Raising a lower bound a few operators at a time: the out-of-plane π electrons of the molecule N#COC#N with its O–C4–N5 angle at 75°

The molecule C₂N₂O (SMILES N#COC#N, with its heavy atoms numbered from the left), with its O–C4–N5 angle set to 75°. Bond lengths in Å: N1–C2, C4–N5 1.14. We keep 6 electrons in 5 localized RHF/6-31G* orbitals, and freeze the other 28. Filled in the mean field: 1 = p(O), 2 = π(C4–N5), 3 = π(N1–C2). Empty: 4 = π*(C4–N5), 5 = π*(N1–C2).

Let a_p and b_p remove an up and a down electron from orbital p, and E_pq = a_p†a_q + b_p†b_q. Then H = Σ h_pq E_pq + ½ Σ (pq|rs) (E_pq E_rs − δ_qr E_ps) is defined by these rounded integrals, with h_pq = h_qp and (pq|rs) = (qp|rs) = (rs|pq). Any others are set to zero. That can drop small repulsion integrals, apart from their mean field, which we add to h. With that and the rounding, this H is only a model of the active space. Energies are in millihartree.
h11 = −2689, h22 = −2180, h33 = −1945, h44 = −1691, h55 = −1617, h12 = −111, h13 = −95, h14 = 61, h15 = −110, h23 = 23, h24 = 27, h25 = −5, h34 = 4, h35 = 153, h45 = 3
(11|11) = 760, (11|22) = 334, (11|33) = 274, (11|44) = 354, (11|55) = 339, (22|22) = 600, (22|33) = 161, (22|44) = 502, (22|55) = 184, (33|33) = 549, (33|44) = 175, (33|55) = 528, (44|44) = 557, (44|55) = 198, (55|55) = 546
(12|12) = 5, (13|13) = 7, (14|14) = 18, (15|15) = 38, (24|24) = 122, (25|25) = 4, (35|35) = 148, (45|45) = 2
(11|12) = −6, (11|13) = 13, (11|14) = −66, (11|15) = 105, (11|23) = −8, (11|24) = 19, (11|35) = −69, (11|45) = −20, (22|12) = 5, (22|13) = 3, (22|14) = 21, (22|15) = 36, (22|24) = −82, (22|25) = −28, (22|34) = −5, (22|35) = −27, (22|45) = 13, (33|12) = −6, (33|13) = −8, (33|14) = −12, (33|15) = −48, (33|23) = 3, (33|24) = 11, (33|25) = 21, (33|34) = 4, (33|35) = 38, (33|45) = −3, (44|12) = 16, (44|13) = 4, (44|14) = 29, (44|15) = 36, (44|23) = −4, (44|24) = 37, (44|25) = −17, (44|34) = −6, (44|35) = −30, (44|45) = 5, (55|12) = −8, (55|14) = −18, (55|15) = −39, (55|24) = 12, (55|25) = 21, (55|34) = 4, (55|35) = 8, (55|45) = −5
(12|14) = 5, (12|24) = 13, (12|35) = 2, (13|23) = −2, (13|35) = −28, (14|15) = −14, (14|24) = 6, (14|35) = 5, (14|45) = 4, (15|25) = −5, (15|35) = −9, (15|45) = −4, (23|24) = −2, (23|35) = 9, (24|25) = 11, (24|35) = −3, (24|45) = −8, (35|45) = 3

E₀ is the lowest energy of this finite-basis H for N↑ = 3 up and N↓ = 3 down electrons. Write u_p = a_p†a_p and d_p = b_p†b_p for the occupations. ⟨H⟩ is linear in the moments, the expectation values of normal-ordered products, which make up the reduced density matrices (RDMs). As H is real, we can take the state to be real, so that a product and its adjoint have the same moment. We also average every state over exchanging up and down, so that ⟨d1⟩ = ⟨u1⟩ and so on. Minimizing ⟨H⟩ over all values of the moments that meet a chosen set of necessary conditions is a semidefinite program, and gives a lower bound (the variational 2-RDM method, or bootstrap).

The N-representability conditions that we impose are:
- Sum rules: ⟨(N↑ − 3)X⟩ = ⟨(N↓ − 3)X⟩ = 0, where X is 1, a_p†a_q or b_p†b_q.
- Box bounds: a product of occupations has a moment between 0 and 1, and any other moment is within ±0.5.
- ⟨A†A⟩ ≥ 0 for each single operator A that is a product of one or two creators or annihilators.
- The square O†O has ⟨O†O⟩ ≥ 0 for every real combination O of the operators in a chosen basis, so that their moment matrix ⟨A†B⟩ is positive semidefinite. It has a block for each way of changing N↑ and N↓, up to exchanging them: a†a (with b†b and 1), a†b, aa, ba, a†a†, a†b†, a and a†. Complete blocks give the P (pair), Q (hole pair) and G (particle–hole) conditions.

This H is small enough to diagonalize, so we do that first. To make a trial state, we take the main kets of the exact lowest state, and optimize and round their amplitudes. This trial state, which we don't normalize, gives an upper bound. In its kets, pq creates the singlet pair a_p†b_q† + a_q†b_p†, and pp creates a_p†b_p†.
ψ = 200|11 22 33⟩ − 31|11 22 55⟩ − 24|11 33 44⟩ + 5|11 24 33⟩ + 4|11 44 55⟩ − 4|13 22 55⟩ − 4|22 33 55⟩ − 2|11 33 45⟩ − 2|22 33 44⟩ + 2|22 33 45⟩ − |12 33 44⟩ − |12 33 55⟩
Its energy is U ≈ −8706.681, and its correlation energy, counted from its first ket, is 40. The orbitals hold 2.00, 1.97, 1.95, 0.03 and 0.05 electrons. By the gap we mean U minus the lower bound, and by a gain or loss a rise or fall of the lower bound. We also solve with complete blocks beforehand, and use that bound and E₀ to judge our progress and decide when to stop.

We start with the operators that come nearest to annihilating ψ, those whose ⟨A†A⟩ in ψ is under 0.3 times its average over all states with this number and spin:
Block a†a: all but the constant, u1, u2, u3, a4†a1, a4†a2, a4†a3, a5†a1, a5†a2, a5†a3, d1, d2, d3, b4†b1, b4†b2, b4†b3, b5†b1, b5†b2 and b5†b3
Block a†b: all but a4†b1, a4†b2, a4†b3, a5†b1, a5†b2 and a5†b3
Block aa: all but a2a1, a3a1 and a3a2
Block ba: all but b1a1, b2a1, b3a1, b1a2, b2a2, b3a2, b1a3, b2a3 and b3a3
Block a†a†: all but a4†a5†
Block a†b†: all but a4†b4†, a4†b5†, a5†b4† and a5†b5†
Block a: a4, a5
Block a†: a1†, a2†, a3†
The bound is then −9123.

At each step we look for single operators or small groups that would rule out the current minimizer, and shortlist them, mainly by cheap estimates that use ψ. We try each candidate by solving again, and keep the one that raises the bound most per operator. Those that we show or work through are picked afterwards: the winner, and a sample that favours large gains and violations. Choices are made before rounding, and ties or very near ties are broken arbitrarily. Gains, losses and computed bounds follow from the rounded gaps, so a very small gain or loss shows as zero. Moments, matrix entries, weights and other diagnostics are each rounded from unrounded values, so they can disagree in the last digits, or show as zero when small. Numbers are computed in floating point unless they are called proved. Proved bounds are rounded outwards, and the windows between them come from the printed numbers, as do percentages. By the minimizer we mean the optimal moments, taken near their analytic centre if they aren't unique.

The dual solution is a certificate: it writes ⟨H⟩ as the bound plus nonnegative terms, such as weighted squares. A term's slack is its value in ψ, so the slacks add up to the gap and show where the bound, or ψ, falls short. In a tight certificate, an operator's square can therefore have a large weight only if the operator nearly annihilates ψ. A certificate's split into squares isn't unique, so squares that we quote in different places can come from different splits.

Step 1. The gap is 416. We try 25 candidates, and show 10.
Terms with most slack, taking at most one from each block: 296(0.5 + ⟨a3†b3†b5a5⟩) has 103; 244(0.5 + ⟨a2†b2†b4a4⟩) has 93.
(a) The minimizer has ⟨a1†b2†b4a4⟩ = −0.5 (0.00 in ψ; coefficient 24 in ⟨H⟩, counting every term with this moment), ⟨u2⟩ = 1, ⟨u4⟩ = 0, ⟨u1d4⟩ = 0 and ⟨u2d4⟩ = 0. For O = a1†b4 − 0.4 a4†b2,
⟨O†O⟩ = [⟨u4⟩ − ⟨u1d4⟩] + 0.16[⟨u2⟩ − ⟨u2d4⟩] + 0.8⟨a1†b2†b4a4⟩ = 0.00 + 0.16 − 0.40 = −0.24, against 0.16 in ψ.
Adding a4†b2 would constrain ⟨a2†b2†b4a4⟩, ⟨a2†b2†b5a4⟩ and ⟨a1†b2†b4a4⟩, whose box-bound terms have slack 93 + 22 + 12 = 127. It gains 121.
(b) The minimizer has ⟨a1†b2†b5a5⟩ = 0.5 (0.00 in ψ; coefficient −20 in ⟨H⟩) and ⟨a1†b1†b5a5⟩ = −0.5 (−0.02 in ψ; coefficient 76 in ⟨H⟩). For A = a1†b1†, B = a1†b2† and C = a5†b5†,
⟨A†A⟩ = 1 − 2⟨u1⟩ + ⟨u1d1⟩ = 0
⟨A†B⟩ = −⟨a1†a2⟩ + ⟨d1a1†a2⟩ = 0, ⟨B†B⟩ = 1 − ⟨u1⟩ − ⟨u2⟩ + ⟨u1d2⟩ = 0
⟨A†C⟩ = ⟨a1†b1†b5a5⟩ = −0.5, ⟨B†C⟩ = ⟨a1†b2†b5a5⟩ = 0.5, ⟨C†C⟩ = 1 − 2⟨u5⟩ + ⟨u5d5⟩ = 1
So O = A − B + 0.7C has ⟨O†O⟩ = −0.91, against 0.45 in ψ.
Adding a5†b5† would constrain ⟨a3†b3†b5a5⟩, ⟨a1†b1†b5a5⟩, ⟨a1†b3†b5a5⟩, ⟨a1†b2†b5a5⟩ and ⟨a2†b2†b5a5⟩, whose box-bound terms have slack 103 + 37 + 17 + 10 + 4 = 171. It gains 196.
(c) The minimizer has ⟨a1†b1†b4a4⟩ = −0.5 (−0.01 in ψ; coefficient 36 in ⟨H⟩), ⟨a1†b1†b5a4⟩ = 0.5 (0.01 in ψ; coefficient −56 in ⟨H⟩), ⟨u1⟩ = 1, ⟨u5⟩ = 0, ⟨u1d5⟩ = 0, ⟨a4†a5⟩ = 0 and ⟨d1a4†a5⟩ = 0. For O = a1†b4 − a1†b5 − 0.7 a4†b1,
⟨O†O⟩ = [⟨u4⟩ − ⟨u1d4⟩] + [⟨u5⟩ − ⟨u1d5⟩] + 0.49[⟨u1⟩ − ⟨u1d4⟩] − 2[⟨a4†a5⟩ − ⟨d1a4†a5⟩] + 1.4⟨a1†b1†b4a4⟩ − 1.4⟨a1†b1†b5a4⟩ = 0.00 + 0.00 + 0.49 + 0.00 − 0.70 − 0.70 = −0.91, against 0.46 in ψ.
Adding a4†b1 would constrain ⟨a1†b1†b5a4⟩, ⟨a1†b1†b4a4⟩ and ⟨a1†b2†b4a4⟩, whose box-bound terms have slack 27 + 18 + 12 = 57. It gains 59.
Gains from other candidates: a4†a2 → 133; a5†a3 → 153; b5†b1 → 104; a5†b3 → 122; b1a1 → 82; a4†b5† → 68; a1 and a3 → 4.
We keep a5†b5†, which puts a pair into π*(N1–C2). To see why a3†b3† and a5†b5† go together, note that a3†b3†|11 22 55⟩ = a5†b5†|11 22 33⟩. These kets have amplitudes −31 and 200 in ψ, so they cancel in a3†b3† + 0.15 a5†b5†. Its square averages to 0.00006 in ψ, against 0.023 for a3†b3† alone. The new certificate has a5†b5† in the square of a3†b3† + 0.26 a1†b1† + 0.18 a5†b5† − 0.06 a1†b3† + …, with weight 844, and its cross terms with a5†b5† supply all of the coefficient 296 of ⟨a3†b3†b5a5⟩ in ⟨H⟩.

In tables, O combines the new operators, and perhaps some already in the basis, so that its square has a negative average at the minimizer.

Step 2. The gap is 220.3. We try 26 candidates, and show 10.
The off-diagonal moments that lower the minimizer's energy most, relative to ψ, are ⟨a2†b2†b4a4⟩ = −0.5 (−0.12 in ψ; coefficient 244 in ⟨H⟩), ⟨a1†b1†b5a4⟩ = 0.5 (0.01 in ψ; coefficient −56 in ⟨H⟩), ⟨a2†b2†b5a4⟩ = −0.5 (−0.01 in ψ; coefficient 44 in ⟨H⟩) and ⟨a1†b1†b4a4⟩ = −0.5 (−0.01 in ψ; coefficient 36 in ⟨H⟩).
The minimizer has ⟨a1†a3†a5a4⟩ = −0.5 (0.00 in ψ; coefficient 20 in ⟨H⟩), ⟨u1⟩ = 1.00, ⟨u4⟩ = 0.01, ⟨u1u5⟩ = 0.02 and ⟨u3u4⟩ = 0.01. For O = b3†b4 − 0.4 b5†b1,
⟨O†O⟩ = [⟨u4⟩ − ⟨u3u4⟩] + 0.16[⟨u1⟩ − ⟨u1u5⟩] + 0.8⟨a1†a3†a5a4⟩ = 0.00 + 0.16 − 0.40 = −0.24, against 0.16 in ψ.
Adding b5†b1 would constrain ⟨a1†b1†b5a4⟩ and ⟨a1†a3†a5a4⟩, whose box-bound terms have slack 27 + 10 = 37. It gains 34.8.
Other candidates:
add | O | ⟨O†O⟩ | in ψ | gain
a4†a2 | b1†b4 + b2†b5 + 0.7 a4†a2 | −0.91 | 0.48 | 126.2
b4†b2 | a1†a4 + a2†a5 + 0.7 b4†b2 | −0.91 | 0.48 | 126.2
b4†b3 | b1†b5 − 0.4 b4†b3 | −0.24 | 0.15 | 14.9
a4†b2 | a1†b4 + a2†b5 − 0.7 a4†b2 | −0.91 | 0.48 | 118.4
a5†b2 | a3†b4 + 0.4 a5†b2 | −0.24 | 0.15 | 24.5
a3a1, a3a2 | a5a4 + 0.4 a3a1 − 0.4 a3a2 | −0.49 | 0.31 | 14.5
b2a1 | b4a4 + 0.4 b2a1 | −0.24 | 0.18 | 11.2
b2a2 | b4a4 + b5a4 + 0.7 b2a2 | −0.91 | 0.32 | 110.6
a4†b4† | a1†b2† + a2†b2† + 0.7 a4†b4† | −0.92 | 0.34 | 119.9
We keep a4†a2, which moves an electron from π(C4–N5) to π*(C4–N5). Note that b2†b4|11 33 44⟩ = a4†a2|11 22 33⟩. These kets have amplitudes −24 and 200 in ψ, so they cancel in b2†b4 + 0.12 a4†a2. Its square averages to 0.00075 in ψ, against 0.015 for b2†b4 alone. The new certificate has a4†a2 in the square of b2†b4 + 0.27 a4†a2 + 0.18 b2†b5 + 0.18 d4 + …, with weight 456, and its cross terms with a4†a2 supply all of the coefficient 244 of ⟨a2†b2†b4a4⟩ in ⟨H⟩.

Step 3. The gap is 94.1. We try 26 candidates, and show 9.
Slack in each block or other part of the certificate, leaving out any that rounds to zero: box bounds 65, a†a 19, a†b 3, ba 1, a†b† 6.
Terms with most slack: 56(0.5 − ⟨a1†b1†b5a4⟩) has 27; 36(0.5 + ⟨a1†b1†b4a4⟩) has 18.
(a) The minimizer has ⟨a1†b1†b4a4⟩ = −0.5 (−0.01 in ψ; coefficient 36 in ⟨H⟩), ⟨a1†b1†b5a4⟩ = 0.5 (0.01 in ψ; coefficient −56 in ⟨H⟩), ⟨u1⟩ = 1.00, ⟨u4⟩ = 0.06, ⟨u5⟩ = 0.06, ⟨u1u4⟩ = 0.06, ⟨u1u5⟩ = 0.06, ⟨a4†a5⟩ = 0.00 and ⟨u1a4†a5⟩ = 0.00. For O = b1†b4 − b1†b5 + 0.8 a4†a1,
⟨O†O⟩ = [⟨u4⟩ − ⟨u1u4⟩] + [⟨u5⟩ − ⟨u1u5⟩] + 0.64[⟨u1⟩ − ⟨u1u4⟩] − 2[⟨a4†a5⟩ − ⟨u1a4†a5⟩] + 1.6⟨a1†b1†b4a4⟩ − 1.6⟨a1†b1†b5a4⟩ = 0.00 + 0.00 + 0.60 + 0.00 − 0.80 − 0.80 = −1.00, against 0.60 in ψ.
Adding a4†a1 would constrain ⟨a1†b1†b5a4⟩, ⟨a1†b1†b4a4⟩, ⟨a1†a3†a5a4⟩ and ⟨a1†b3†b5a4⟩, whose box-bound terms have slack 27 + 18 + 10 + 10 = 65. It gains 59.6.
(b) For O = a1†a4 − a1†a5 + 0.8 b4†b1,
⟨O†O⟩ = [⟨u4⟩ − ⟨u1u4⟩] + [⟨u5⟩ − ⟨u1u5⟩] + 0.64[⟨u1⟩ − ⟨u1u4⟩] − 2[⟨a4†a5⟩ − ⟨u1a4†a5⟩] + 1.6⟨a1†b1†b4a4⟩ − 1.6⟨a1†b1†b5a4⟩ = 0.00 + 0.00 + 0.60 + 0.00 − 0.80 − 0.80 = −1.00, against 0.60 in ψ.
Adding b4†b1 would constrain ⟨a1†b1†b5a4⟩, ⟨a1†b1†b4a4⟩, ⟨a1†a3†a5a4⟩ and ⟨a1†b3†b5a4⟩, whose box-bound terms have slack 27 + 18 + 10 + 10 = 65. It gains 59.5.
Gains from other candidates: a5†a3 → 21.1; a4†b1 → 42.7; a5†b2 → 0.8; b1a1 → 32.2; a4†b4†, a4†b5† and a5†b4† → 65.2; a4†b5† → 37.7; a5†b4† → 37.7.
We keep a4†a1, which moves an electron from p(O) to π*(C4–N5).

If a square averages to −v at the minimizer, forcing it up to zero should raise the bound by about kv²/2, where k is its stiffness. A new operator often gains more than that, since it allows other squares too. One extra solve gives the stiffness of every square: 1/k = gᵀ(∇²Φ)⁻¹g, where g is the gradient of that average with respect to the independent moments, and Φ = −μ Σ log det is the interior-point solver's barrier, summed over the blocks and scalar inequalities, at the central path's point with μ = gap/200. These estimates can be a poor guide, so we leave them out at steps where box bounds account for much of the gap.

Step 4. The gap is 34.5. We try 29 candidates, and show 12.
Terms with most slack: the square of b2†b4 + 0.28 a4†a2 + 0.21 b1†b3 + 0.18 b1†b5 + … with weight 392 has 12; the square of a3†b3† + 0.48 a1†b1† + 0.27 a5†b5† − 0.17 a3†b5† + … with weight 439 has 4.4.
(a) The minimizer has ⟨u3u4⟩ = 0.067 (0.01 in ψ), ⟨a1†a3†a5a4⟩ = −0.126 (0.00 in ψ; coefficient 20 in ⟨H⟩), ⟨u1⟩ = 1.00, ⟨u4⟩ = 0.071 and ⟨u1u5⟩ = 0.07. For O = a3†a4 − 0.1 a5†a1,
⟨O†O⟩ = [⟨u4⟩ − ⟨u3u4⟩] + 0.01[⟨u1⟩ − ⟨u1u5⟩] + 0.2⟨a1†a3†a5a4⟩ = 0.0040 + 0.0093 − 0.0252 = −0.0119, against 0.010 in ψ.
Adding a5†a1 would give the enlarged matrix the lowest eigenvalue −0.018, whose eigenvector's square has stiffness 1800, which suggests a gain of 0.3. It gains 1.6.
(b) The minimizer has ⟨u4d5⟩ = 0.070 (0.00 in ψ), ⟨u2d5⟩ = 0.072 (0.02 in ψ), ⟨u3d4⟩ = 0.052 (0.01 in ψ), ⟨u2⟩ = 0.93, ⟨u3⟩ = 0.93, ⟨u5⟩ = 0.07, ⟨u2u4⟩ = 0.003, ⟨u2d3⟩ = 0.905 and ⟨u3u5⟩ = 0.002. For O = u5 − 0.9 d4 + 0.8 u3 − 0.8 d2,
⟨O†O⟩ = ⟨u5⟩ + 0.81⟨u4⟩ + 0.64⟨u3⟩ + 0.64⟨u2⟩ − 1.8⟨u4d5⟩ + 1.6⟨u3u5⟩ − 1.6⟨u2d5⟩ − 1.44⟨u3d4⟩ + 1.44⟨u2u4⟩ − 1.28⟨u2d3⟩ = 1.318 (diagonal) − 1.467 (cross terms) = −0.149, against 0.002 in ψ.
Adding u3 and d2 would give eigenvalue −0.072 and stiffness 1900, so we expect 4.9. They gain 22.4, and separately they gain 1.2 and 0.8.
(c) The minimizer has ⟨u2d2⟩ = 0.868 (0.98 in ψ), ⟨a2†b2†b4a4⟩ = −0.25 (−0.12 in ψ; coefficient 244 in ⟨H⟩), ⟨u2⟩ = 0.931 and ⟨u4d4⟩ = 0.00. For O = a2†b2† + 0.3 a4†b4†,
⟨O†O⟩ = [1 − 2⟨u2⟩ + ⟨u2d2⟩] + 0.09[1 − 2⟨u4⟩ + ⟨u4d4⟩] + 0.6⟨a2†b2†b4a4⟩ = 0.006 + 0.077 − 0.150 = −0.067, against 0.032 in ψ.
Adding a4†b4† would give eigenvalue −0.064 and stiffness 5400, so we expect 11. It gains 10.1.
Gains from other candidates: u2 → 0.8; u2 and u3 → 21.9; u2 and d3 → 22.3; u3 → 1.2; a5†a3 → 5.2; b5†b3 → 3.9; a4†b3 → 1.9; b2a2 → 8.9; b3a3 → 6.6.
We keep u3 and d2. Note that u3|11 22 33⟩ = d2|11 22 33⟩. So this ket of ψ is annihilated by u3 − d2. Its square averages to 0.038 in ψ, against 1.0 for u3 alone. The new certificate has d2 in the square of u5 + 0.99 u3 − 0.98 d2 − 0.95 d4 + …, with weight 256.

Step 5. The gap is 12.10. We try 26 candidates, and show 12.
Terms with most slack: the square of b1†b5 − 0.59 b1†b4 − 0.52 u5 − 0.5 u3 + … with weight 186 has 5.2; the square of a1†b1† + 0.78 a2†b2† + 0.71 a3†b3† − 0.27 a2†b4† + … with weight 151 has 1.9.
(a) The minimizer has ⟨u4d4⟩ = 0.004 (0.014 in ψ), ⟨a2†b2†b4a4⟩ = −0.145 (−0.118 in ψ; coefficient 244 in ⟨H⟩) and ⟨u2d2⟩ = 0.96. For O = b4a4 + 0.1 b2a2,
⟨O†O⟩ = ⟨u4d4⟩ + 0.01⟨u2d2⟩ + 0.2⟨a2†b2†b4a4⟩ = 0.0040 + 0.0096 − 0.0290 = −0.0154, against 0.0006 in ψ.
Adding b2a2 would give eigenvalue −0.020 and stiffness 7400, so we expect 1.5. It gains 1.88.
(b) The minimizer has ⟨a1†b3†b5a4⟩ = −0.10 (0.00 in ψ; coefficient 20 in ⟨H⟩) and ⟨u3d4⟩ = 0.024 (0.015 in ψ). For A = a3†b4 and B = a5†b1,
⟨A†A⟩ = ⟨u4⟩ − ⟨u3d4⟩ = 0.0058
⟨A†B⟩ = −⟨a1†b3†b5a4⟩ = 0.105, ⟨B†B⟩ = ⟨u1⟩ − ⟨u1d5⟩ = 0.97
So O = A − 0.1B has ⟨O†O⟩ = −0.0055, against 0.010 in ψ.
Adding a5†b1 would give eigenvalue −0.011 and stiffness 4500, so we expect 0.27. It gains 0.49.
(c) The minimizer has ⟨a1†b3†b5a4⟩ = −0.105 (0.00 in ψ; coefficient 20 in ⟨H⟩), ⟨u3⟩ = 0.97, ⟨u4⟩ = 0.030, ⟨u5⟩ = 0.030, ⟨u1u4⟩ = 0.028, ⟨u3u5⟩ = 0.004, ⟨a1†a5†a4a3⟩ = −0.003 and ⟨a3†b3†b5a5⟩ = −0.171. For O = a1†a4 + 0.8 a3†a5 + 0.3 b5†b3,
⟨O†O⟩ = [⟨u4⟩ − ⟨u1u4⟩] + 0.64[⟨u5⟩ − ⟨u3u5⟩] + 0.09[⟨u3⟩ − ⟨u3u5⟩] − 1.6⟨a1†a5†a4a3⟩ + 0.6⟨a1†b3†b5a4⟩ + 0.48⟨a3†b3†b5a5⟩ = 0.002 + 0.017 + 0.087 + 0.005 − 0.063 − 0.082 = −0.034, against 0.031 in ψ.
Adding b5†b3 would give eigenvalue −0.034 and stiffness 2600, so we expect 1.5. It gains 3.44.
Gains from other candidates: a5†a3 → 3.23; d3 → 0.17; b4†b3 → 0.30; a4†b2 → 2.84; a4†b3 → 0.42; a5†b3 → 0.27; b1a1 → 0.13; b3a1 → 0.06; a4†b4† → 3.14.
We keep b5†b3, which moves an electron from π(N1–C2) to π*(N1–C2). Note that a3†a5|11 22 55⟩ = b5†b3|11 22 33⟩. These kets have amplitudes −31 and 200 in ψ, so they cancel in a3†a5 + 0.15 b5†b3. Its square averages to 0.00045 in ψ, against 0.024 for a3†a5 alone. The new certificate has b5†b3 in the square of a3†a5 + 0.24 a1†a4 + 0.17 b5†b3 + 0.16 a1†a3 + …, with weight 334, and its cross terms with b5†b3 supply 115 of the coefficient 296 of ⟨a3†b3†b5a5⟩ in ⟨H⟩.

Step 6. The gap is 8.66. We try 24 candidates, and show 11.
(a) The minimizer has ⟨a2†b3†b5a4⟩ = 0.10 (0.00 in ψ; coefficient −12 in ⟨H⟩). For A = a2†a4, B = a3†a5, C = b5†b3 and D = b4†b2,
⟨A†A⟩ = ⟨u4⟩ − ⟨u2u4⟩ = 0.024
⟨A†B⟩ = −⟨a2†a5†a4a3⟩ = −0.017, ⟨B†B⟩ = ⟨u5⟩ − ⟨u3u5⟩ = 0.025
⟨A†C⟩ = ⟨a2†b3†b5a4⟩ = 0.104, ⟨B†C⟩ = ⟨a3†b3†b5a5⟩ = −0.155, ⟨C†C⟩ = ⟨u3⟩ − ⟨u3u5⟩ = 0.97
⟨A†D⟩ = ⟨a2†b2†b4a4⟩ = −0.148, ⟨B†D⟩ = ⟨a2†b3†b5a4⟩ = 0.104, ⟨C†D⟩ = −⟨a2†a5†a4a3⟩ = −0.02, ⟨D†D⟩ = ⟨u2⟩ − ⟨u2u4⟩ = 0.97
So O = A − B − 0.3C + 0.2D has ⟨O†O⟩ = −0.045, against 0.028 in ψ.
Adding b4†b2 would give eigenvalue −0.025 and stiffness 2000, so we expect 0.63. It gains 0.88.
(b) The minimizer has ⟨u2d2⟩ = 0.956 (0.984 in ψ) and ⟨a2†b2†b4a4⟩ = −0.148 (−0.118 in ψ; coefficient 244 in ⟨H⟩). For A = a2†b2† and B = a4†b4†,
⟨A†A⟩ = 1 − 2⟨u2⟩ + ⟨u2d2⟩ = 0.006
⟨A†B⟩ = ⟨a2†b2†b4a4⟩ = −0.148, ⟨B†B⟩ = 1 − 2⟨u4⟩ + ⟨u4d4⟩ = 0.95
So O = A + 0.2B has ⟨O†O⟩ = −0.015, against 0.0065 in ψ.
Adding a4†b4† would give eigenvalue −0.022 and stiffness 11000, so we expect 2.7. It gains 3.84.
(c) The minimizer has ⟨a2†b3†b5a4⟩ = 0.10 (0.00 in ψ; coefficient −12 in ⟨H⟩) and ⟨u2d3⟩ = 0.951 (0.962 in ψ). For A = a2†b3† and B = a4†b5†,
⟨A†A⟩ = 1 − ⟨u2⟩ − ⟨u3⟩ + ⟨u2d3⟩ = 0.002
⟨A†B⟩ = ⟨a2†b3†b5a4⟩ = 0.104, ⟨B†B⟩ = 1 − ⟨u4⟩ − ⟨u5⟩ + ⟨u4d5⟩ = 0.95
So O = A − 0.1B has ⟨O†O⟩ = −0.0093, against 0.010 in ψ.
Adding a4†b5† would give eigenvalue −0.016 and stiffness 2600, so we expect 0.33. It gains 1.42.
Gains from other candidates: the constant → 0.25; a5†a1 → 1.24; a5†a3 → 1.10; d1 → 0.30; a4†b2 → 3.27; b2a2 → 1.96; b3a3 → 0.41; a4†a5† → 0.18.
We keep a4†b4†, which puts a pair into π*(C4–N5). Note that a2†b2†|11 33 44⟩ = a4†b4†|11 22 33⟩. These kets have amplitudes −24 and 200 in ψ, so they cancel in a2†b2† + 0.12 a4†b4†. Its square averages to 0.00021 in ψ, against 0.014 for a2†b2† alone. The new certificate has a4†b4† in the square of a2†b2† + 0.33 a1†b1† − 0.19 a2†b4† + 0.12 a4†b4† + …, with weight 340, and its cross terms with a4†b4† supply 85 of the coefficient 244 of ⟨a2†b2†b4a4⟩ in ⟨H⟩.

Step 7. The gap is 4.82. We try 24 candidates, and show 10.
Terms with most slack: the square of b1†b5 − 0.43 a3†a5 − 0.37 u3 − 0.37 u5 + … with weight 433 has 1.3; the square of a1†b1† + 0.16 a2†b2† + 0.13 a1†b5† + 0.13 a5†b1† + … with weight 550 has 0.5.
(a) The minimizer has ⟨a2†b3†b5a4⟩ = 0.07 (0.00 in ψ; coefficient −12 in ⟨H⟩). For A = a2†a4, B = a3†a5, C = b4†b2 and D = b5†b3,
⟨A†A⟩ = ⟨u4⟩ − ⟨u2u4⟩ = 0.018
⟨A†B⟩ = −⟨a2†a5†a4a3⟩ = −0.0106, ⟨B†B⟩ = ⟨u5⟩ − ⟨u3u5⟩ = 0.025
⟨A†C⟩ = ⟨a2†b2†b4a4⟩ = −0.127, ⟨B†C⟩ = ⟨a2†b3†b5a4⟩ = 0.070, ⟨C†C⟩ = ⟨u2⟩ − ⟨u2u4⟩ = 0.98
⟨A†D⟩ = ⟨a2†b3†b5a4⟩ = 0.070, ⟨B†D⟩ = ⟨a3†b3†b5a5⟩ = −0.153, ⟨C†D⟩ = −⟨a2†a5†a4a3⟩ = −0.01, ⟨D†D⟩ = ⟨u3⟩ − ⟨u3u5⟩ = 0.97
So O = A − B + 0.2C − 0.2D has ⟨O†O⟩ = −0.025, against 0.0095 in ψ.
Adding b4†b2 would give eigenvalue −0.014 and stiffness 3600, so we expect 0.35. It gains 0.48.
(b) The minimizer has ⟨a2†b3†b5a4⟩ = 0.07 (0.00 in ψ; coefficient −12 in ⟨H⟩) and ⟨a1†b1†b5a4⟩ = 0.05 (0.01 in ψ; coefficient −56 in ⟨H⟩). For A = a2†b3†, B = a1†b1† and C = a4†b5†,
⟨A†A⟩ = 1 − ⟨u2⟩ − ⟨u3⟩ + ⟨u2d3⟩ = 0.001
⟨A†B⟩ = ⟨a1†b1†b3a2⟩ = −0.0002, ⟨B†B⟩ = 1 − 2⟨u1⟩ + ⟨u1d1⟩ = 0.002
⟨A†C⟩ = ⟨a2†b3†b5a4⟩ = 0.070, ⟨B†C⟩ = ⟨a1†b1†b5a4⟩ = 0.047, ⟨C†C⟩ = 1 − ⟨u4⟩ − ⟨u5⟩ + ⟨u4d5⟩ = 0.96
So O = A + 0.7B − 0.1C has ⟨O†O⟩ = −0.0093, against 0.0090 in ψ.
Adding a4†b5† would give eigenvalue −0.011 and stiffness 3400, so we expect 0.21. It gains 2.20.
Gains from other candidates: u1 → 0.09; a5†a2 → 0.78; a5†a3 → 0.79; d1 → 0.14; a4†b3 → 0.15; a5†b2 → 0.44; a4†a5† → 0.40; a5†b4† → 2.20.
We keep a4†b5†, which puts a pair into π*(C4–N5) and π*(N1–C2).

Step 8. The gap is 2.624. We try 25 candidates, and show 7.
Slack by part: a†a 1.24, a†b 0.22, ba 0.03, a†a† 0.03, a†b† 1.10.
Terms with most slack: the square of a1†b1† − 0.61 a2†b2† − 0.29 a1†b3† + 0.22 a1†b5† + … with weight 539 has 0.7; the square of d4 − 0.96 u5 − 0.9 u3 + 0.89 d2 + … with weight 271 has 0.6.
(a) The minimizer has ⟨a2†b3†b5a4⟩ = 0.06 (0.00 in ψ; coefficient −12 in ⟨H⟩). For A = b2†b4, B = b3†b5, C = a4†a2 and D = a5†a3,
⟨A†A⟩ = ⟨u4⟩ − ⟨u2u4⟩ = 0.017
⟨A†B⟩ = −⟨a2†a5†a4a3⟩ = −0.0084, ⟨B†B⟩ = ⟨u5⟩ − ⟨u3u5⟩ = 0.025
⟨A†C⟩ = ⟨a2†b2†b4a4⟩ = −0.123, ⟨B†C⟩ = ⟨a2†b3†b5a4⟩ = 0.056, ⟨C†C⟩ = ⟨u2⟩ − ⟨u2u4⟩ = 0.98
⟨A†D⟩ = ⟨a2†b3†b5a4⟩ = 0.056, ⟨B†D⟩ = ⟨a3†b3†b5a5⟩ = −0.154, ⟨C†D⟩ = −⟨a2†a5†a4a3⟩ = −0.01, ⟨D†D⟩ = ⟨u3⟩ − ⟨u3u5⟩ = 0.97
So O = A − B + 0.2C − 0.2D has ⟨O†O⟩ = −0.018, against 0.0095 in ψ.
Adding a5†a3 would give eigenvalue −0.010 and stiffness 6600, so we expect 0.33. It gains 0.557.
(b) The minimizer has ⟨a2†b3†b5a4⟩ = 0.06 (0.00 in ψ; coefficient −12 in ⟨H⟩). For A = a3†a5, B = b5†b3 and C = b4†b2,
⟨A†A⟩ = ⟨u5⟩ − ⟨u3u5⟩ = 0.0247
⟨A†B⟩ = ⟨a3†b3†b5a5⟩ = −0.154, ⟨B†B⟩ = ⟨u3⟩ − ⟨u3u5⟩ = 0.97
⟨A†C⟩ = ⟨a2†b3†b5a4⟩ = 0.056, ⟨B†C⟩ = −⟨a2†a5†a4a3⟩ = −0.01, ⟨C†C⟩ = ⟨u2⟩ − ⟨u2u4⟩ = 0.98
So O = A + 0.16B − 0.06C has ⟨O†O⟩ = −0.0027, against 0.0040 in ψ.
Adding b4†b2 would give eigenvalue −0.010 and stiffness 6700, so we expect 0.34. It gains 0.457.
Gains from other candidates: u2 → 0.097; b4†b3 → 0.030; a4†b2 and a5†b3 → 0.397; a4†b3 → 0.025; a5†b4† → 0.332.
We keep a5†a3, which moves an electron from π(N1–C2) to π*(N1–C2).

Step 9. The gap is 2.067. We try 27 candidates, and show 8.
add | lowest eigenvector of the enlarged matrix | eigenvalue −v | eigenvector's square in ψ | k | kv²/2 | gain
1 | 0.5 u3 + 0.4 a3†a5 + 0.3 u5 − 0.6 + … | −0.00042 | 0.00036 | 320000 | 0.028 | 0.176
a5†a1 | 0.6 b1†b5 − 0.5 b1†b4 − 0.5 b3†b5 + 0.04 a5†a1 + … | −0.0016 | 0.00083 | 250000 | 0.32 | 0.498
a4†b1 | 0.6 a1†b5 + 0.5 a1†b3 − 0.4 a1†b4 + 0.022 a4†b1 + … | −0.00031 | 0.00071 | 110000 | 0.005 | 0.025
a4†b2 | 0.9 a2†b4 − 0.4 a5†b5 − 0.2 a2†b2 − 0.1 a4†b2 + … | −0.0025 | 0.00063 | 4800 | 0.015 | 0.131
b2a2 | 0.9 b4a4 + 0.2 b5a3 + 0.2 b3a5 + 0.1 b2a2 + … | −0.0045 | 0.0010 | 7400 | 0.075 | 0.168
b3a3 | 0.8 b5a5 + 0.4 b4a2 + 0.4 b2a4 + 0.1 b3a3 + … | −0.0041 | 0.0011 | 5900 | 0.050 | 0.061
a4†a5† | 0.8 a2†a4† + 0.3 a3†a5† + 0.3 a1†a3† + 0.018 a4†a5† + … | −0.00030 | 0.00043 | 130000 | 0.006 | 0.008
a5†b4† | 0.6 a1†b1† − 0.6 a2†b2† − 0.2 a1†b3† − 0.04 a5†b4† + … | −0.0011 | 0.0011 | 380000 | 0.23 | 0.400
We keep a5†a1, which moves an electron from p(O) to π*(N1–C2).

Step 10. The gap is 1.569. We try 25 candidates, and show 10.
add | eigenvector | −v | in ψ | k | kv²/2 | gain
u1 | 0.4 a3†a5 + 0.4 b3†b5 + 0.3 b1†b3 − 0.3 u1 + … | −0.00028 | 0.00066 | 610000 | 0.024 | 0.064
u2 | 0.7 u2 − 0.4 d2 − 0.3 u3 + 0.3 u4 + … | −0.0010 | 0.00024 | 44000 | 0.022 | 0.155
a5†a2 | 0.7 b2†b4 − 0.5 b1†b5 + 0.2 u5 + 0.03 a5†a2 + … | −0.00086 | 0.00079 | 200000 | 0.074 | 0.217
b4†b3 | 0.7 b1†b5 − 0.3 a1†a4 − 0.3 a1†a5 − 0.015 b4†b3 + … | −0.00020 | 0.00054 | 420000 | 0.008 | 0.046
a4†b3 | 0.8 a3†b3 − 0.5 a1†b3 − 0.2 a3†b1 + 0.011 a4†b3 + … | −0.00011 | 0.00041 | 490000 | 0.003 | 0.009
b1a1 | 0.6 b4a2 + 0.6 b2a4 + 0.4 b4a4 + 0.018 b1a1 + … | −0.00030 | 0.0015 | 51000 | 0.002 | 0.008
b2a2 | 0.9 b4a4 + 0.3 b5a3 + 0.3 b3a5 + 0.1 b2a2 + … | −0.0041 | 0.00039 | 4700 | 0.040 | 0.136
b3a3 | 0.8 b5a5 + 0.4 b4a2 + 0.4 b2a4 + 0.1 b3a3 + … | −0.0036 | 0.0010 | 7500 | 0.049 | 0.037
a4†a5† | 0.9 a2†a4† + 0.3 a3†a5† − 0.2 a1†a2† + 0.022 a4†a5† + … | −0.00041 | 0.00048 | 140000 | 0.012 | 0.020
a5†b4† | 0.7 a2†b2† − 0.5 a1†b1† + 0.2 a1†b3† + 0.03 a5†b4† + … | −0.00077 | 0.00074 | 380000 | 0.11 | 0.254
We keep a5†b4†, which puts a pair into π*(C4–N5) and π*(N1–C2).

Step 11. The gap is 1.315. We try 29 candidates, and show 10.
add | eigenvector | −v | in ψ | k | kv²/2 | gain
u2 | 0.7 u2 − 0.4 d2 + 0.3 u4 − 0.3 u3 + … | −0.0012 | 0.00066 | 28000 | 0.020 | 0.190
u2, a5†a2 | 0.7 u2 − 0.4 u3 − 0.3 u5 + 0.3 u4 + … | −0.0019 | 0.0012 | 49000 | 0.088 | 0.290
a5†a2 | 0.5 b2†b4 − 0.4 b1†b5 + 0.4 u5 + 0.03 a5†a2 + … | −0.00075 | 0.00094 | 110000 | 0.031 | 0.157
d1 | 0.4 b2†b4 − 0.4 b1†b3 − 0.4 a3†a5 + 0.3 d1 + … | −0.00017 | 0.00061 | 840000 | 0.012 | 0.039
b4†b3 | 0.6 b1†b5 − 0.3 a1†a4 − 0.3 u3 − 0.021 b4†b3 + … | −0.00033 | 0.00094 | 110000 | 0.006 | 0.062
a4†b2 | 0.8 a2†b4 − 0.5 a5†b5 − 0.2 a2†b2 − 0.1 a4†b2 + … | −0.0036 | 0.00055 | 2800 | 0.018 | 0.168
a4†b2, a5†b3 | 0.7 a2†b4 − 0.6 a3†b5 − 0.2 a5†b5 + 0.2 a4†b4 + … | −0.0078 | 0.00065 | 360 | 0.011 | 0.186
b2a2 | b4a4 + 0.2 b5a3 + 0.2 b3a5 + 0.1 b2a2 + … | −0.0030 | 0.00037 | 9200 | 0.041 | 0.135
b3a3 | 0.8 b5a5 + 0.4 b4a2 + 0.4 b2a4 + 0.1 b3a3 + … | −0.0039 | 0.0010 | 5800 | 0.044 | 0.030
a4†a5† | 0.8 a2†a4† + 0.6 a3†a5† + 0.2 a1†a3† + 0.04 a4†a5† + … | −0.0012 | 0.0012 | 51000 | 0.037 | 0.060
We keep u2, which counts the up electrons in π(C4–N5). The new certificate has u2 in the square of u2 + 0.83 b2†b4 − 0.53 d2 − 0.5 u3 + …, with weight 246.

Step 12. The gap is 1.125. We try 28 candidates, and show 6.
Terms with most slack: the square of u3 − 0.91 a3†a5 + 0.87 u5 − 0.81 d2 + … with weight 205 has 0.27; the square of a2†b2† + 0.93 a1†b1† − 0.22 a1†b2† − 0.22 a2†b1† + … with weight 318 has 0.14.
add | eigenvector | −v | in ψ | k | kv²/2 | gain
a5†a2 | 0.7 b2†b4 − 0.6 b1†b5 + 0.2 b3†b5 + 0.024 a5†a2 + … | −0.00043 | 0.00040 | 310000 | 0.029 | 0.100
b5†b2 | 0.5 d2 + 0.4 a1†a4 + 0.4 a1†a5 − 0.012 b5†b2 + … | −0.000077 | 0.00029 | 450000 | 0.001 | 0.010
a4†b2, a5†b3 | 0.7 a2†b4 − 0.7 a3†b5 + 0.2 a4†b4 − 0.2 a5†b5 + … | −0.0045 | 0.00043 | 330 | 0.003 | 0.037
b1a1, b2a2, b3a3 | 0.7 b4a4 + 0.7 b5a5 + 0.1 b4a2 + 0.1 b2a4 + … | −0.0046 | 0.00066 | 980 | 0.010 | 0.083
b3a3 | 0.7 b5a5 + 0.4 b4a2 + 0.4 b2a4 + 0.1 b3a3 + … | −0.0023 | 0.0010 | 8300 | 0.022 | 0.018
a4†a5† | 0.8 a3†a5† − 0.3 a1†a5† + 0.3 a1†a3† + 0.017 a4†a5† + … | −0.00022 | 0.00027 | 240000 | 0.006 | 0.014
We keep a5†a2, which moves an electron from π(C4–N5) to π*(N1–C2).

With 13 operators added, the bound is −8707.706 and the gap is 1.025. We stop here, because little is left to gain in this way.

To judge what completing one block would gain, we can add up kv²/2 over the negative eigenvectors that it would have at the last minimizer:
block | lowest eigenvalue | Σ kv²/2 | gain
a†a | −0.00046 | 0.052 | 0.121
a†b | −0.0030 | 0.016 | 0.114
aa | 0.0004 | 0 | 0.000
ba | −0.0057 | 0.016 | 0.229
a†a† | −0.00022 | 0.007 | 0.016
Completing every block, which gives all of P, Q and G, would leave a gap of 0.680. Adding the T1 and T2 conditions as well, ⟨O†O + OO†⟩ ≥ 0 for every cubic O, would leave 0.364.

To see which of the first 11 choices still matter, we take each out of the final basis in turn:
operators | gain when added | loss if removed now
a5†b5† | 196 | 3.37
a4†a2 | 126.2 | 1.227
a4†a1 | 59.6 | 0.287
u3, d2 | 22.4 | 16.00
b5†b3 | 3.44 | 0.660
a4†b4† | 3.84 | 3.91
a4†b5† | 2.20 | 0.157
a5†a3 | 0.557 | 0.892
a5†a1 | 0.498 | 0.380
a5†b4† | 0.254 | 0.157
u2 | 0.190 | 0.133

Call an orbital full if it holds over 1.5 electrons in ψ, empty if under 0.5, and otherwise half-full. This is what the bound loses when a whole class of operators is taken out of the basis, leaving aside the constant and any linear operators:
takes electrons from | puts them into | operators | loss
full | full | 24 | 19.43
empty | full | 18 | 26.79
full | empty | 6 | 19.24
empty | empty | 12 | 21.20
empty, full | – | 18 | 0.048
empty, empty | – | 5 | 0.048
– | full, full | 12 | 12.61
– | empty, full | 18 | 0.997
– | empty, empty | 4 | 8.41

A cheaper search takes the candidate with the highest score per operator at each step, without trying the others. Let −v be the lowest eigenvalue that the candidate's block would have at the minimizer, and s the average in ψ of that eigenvector's square. From the same start, each score picks up to 13 operators, and stops sooner if it finds no candidate that fits. These are its picks, and the gap after each:
By the violation v: a5†b5† → 220.3; a4†a2 → 94.1; a4†a1 → 34.5; a5†a3 → 29.33; a4†b4† → 20.21; b3a3 → 9.92; b2a2 → 5.38; b5†b3 → 4.64; a4†b2 → 4.32; a4†b5† → 2.745; a5†b3 → 2.727; a5†a1 → 2.321; b1a1 → 2.036.
By the relative violation v/(v + s): a5†b5† → 220.3; b3a3 → 219.6; a4†a2 → 86.0; b2a2 → 75.0; a4†a1 → 15.94; a4†b4† → 8.77; a4†b2 → 8.57; a5†b3 → 8.44; b5†b3 → 5.13; b4†b2 → 4.48; b1a1 → 3.88; a4†b5† → 2.470; a5†b1 → 2.340.
By their product v²/(v + s): a5†b5† → 220.3; a4†a2 → 94.1; a4†a1 → 34.5; b2a2 → 25.60; a5†a3 → 21.26; a4†b4† → 11.86; b3a3 → 5.38; b5†b3 → 4.64; a4†b2 → 4.32; a4†b5† → 2.745; a5†b3 → 2.727; u3 and d2 → 1.741.
The search above left 1.025 after 13 operators.

The sum-of-squares certificate for the conditions that we chose, rounded to rational numbers and verified in exact arithmetic, proves E₀ ≥ −8707.707. These are some of its main squares:
weight | operator | slack
697 | a2†b2† − 0.19 a2†b4† − 0.19 a4†b2† + 0.11 a4†b4† + … | 0.06
379 | d2 + 0.64 d4 − 0.63 u3 − 0.54 u5 + … | 0.14
329 | a3†b3† + 0.15 a5†b5† − 0.14 a1†b5† − 0.14 a5†b1† + … | 0.03
288 | b3†b5 + 0.55 a3†a5 + 0.27 a1†a5 − 0.24 b2†b4 + … | 0.12
204 | b2†b4 − 0.54 u3 + 0.51 u2 + 0.45 b1†b4 + … | 0.08
119 | u2 − u3 − 0.87 u5 + 0.61 d4 + … | 0.10
Since a2†b2† puts an electron into the nearly full π(C4–N5), it nearly annihilates ψ, and its square averages to only 0.014 there.

With the trial state, we have proved −8707.707 ≤ E₀ ≤ −8706.680, a window of 1.027, or 2.6% of ψ's correlation energy. Our earlier diagonalization gave E₀ ≈ −8707.044, so the lower bound is off by 0.663 and the upper by 0.364.